Lehmann's and Ritz's bounds from two functions for a Hulthén potential with exponential terms

A particle in three dimensions has H = −∇² + V with V = −10/(e^r − 1) + 4e^(−r) (ħ²/2m = 1). E₀ < E₁ < … are its levels among s states. Enclose E₀ and E₁ with 2 × 2 matrices.

Bounds, including those on roots, are rounded outwards (lower ones down, upper ones up). Percentage gaps come from the rounded numbers as printed.

On u = rψ, with u(0) = 0, H acts as −u″ + Vu. Put z = 1 − e^(−r) ∈ (0, 1), so that z′ = 1 − z and V = −10/z + 14 − 4z.

Let E₂ mean the edge of the continuum if there is no third level. The Hulthén potential V₀ = −10/z has levels eₙ = −(10 + (n + 1)²)²/(2n + 2)² while (n + 1)² < 10, and a continuum from −10. Since
  V − V₀ − 10 = 4 − 4z = 4(1 − z) ≥ 0
min–max gives E₂ ≥ −361/36 + 10 = −1/36 > −1/12.

Put K = H + 1/12, and take χ₁ = φ = z e^(−3r/2) and χ₂ = zφ. Then Kχ₁ = (−6/z + 47/6 − 4z)φ and Kχ₂ = (−2/z + 2 + 11z/6 − 4z²)φ. Averaging over the normalized φ², ⟨zⁿ⁺¹⟩/⟨zⁿ⟩ = (n + 3)/(n + 6), so ⟨1/z²⟩ = 10, ⟨1/z⟩ = 5/2, ⟨z⟩ = 1/2, ⟨z²⟩ = 2/7, ⟨z³⟩ = 5/28 and ⟨z⁴⟩ = 5/42. Then
  A₁₁ = (χ₁, Kχ₁) = ⟨−6/z + 47/6 − 4z⟩ = −15 + 47/6 − 2 = −55/6
  A₁₂ = (χ₁, Kχ₂) = ⟨−2/z + 2 + 11z/6 − 4z²⟩ = −5 + 2 + 11/12 − 8/7 = −271/84
  A₂₂ = (χ₂, Kχ₂) = ⟨−2 + 2z + 11z²/6 − 4z³⟩ = −2 + 1 + 11/21 − 5/7 = −25/21
  B₁₁ = (Kχ₁, Kχ₁) = ⟨36/z² − 94/z + 3937/36 − 188z/3 + 16z²⟩ = 360 − 235 + 3937/36 − 94/3 + 32/7 = 52315/252
  B₁₂ = (Kχ₁, Kχ₂) = ⟨12/z² − 83/(3z) + 38/3 + 1093z/36 − 116z²/3 + 16z³⟩ = 120 − 415/6 + 38/3 + 1093/72 − 232/21 + 20/7 = 35527/504
  B₂₂ = (Kχ₂, Kχ₂) = ⟨4/z² − 8/z − 10/3 + 70z/3 − 455z²/36 − 44z³/3 + 16z⁴⟩ = 40 − 20 − 10/3 + 35/3 − 65/18 − 55/21 + 40/21 = 3025/126
and the overlaps are S = [[1, 1/2], [1/2, 2/7]]. A is negative definite, with determinant 3559/7056.

Write E = −1/12 − s. Ritz's det(A + sS) = 0 is 252s² − 4116s + 3559 = 0, with roots of at least 15.41 and 0.91. Lehmann's det(B + sA) = 0 is 128124s² − 3146196s + 3855271 = 0, with roots of at most 23.27 and 1.3. The latter is Ritz's method for 1/K on the vectors Kχ, and gives lower bounds on E₀ and E₁, since K has no third negative level.

So −23.36 ≤ E₀ ≤ −15.49 and −1.39 ≤ E₁ ≤ −0.99, gaps of 49% and 2.5% of the numerical spacing. The uncertified numerical values are −17.259 and −1.094.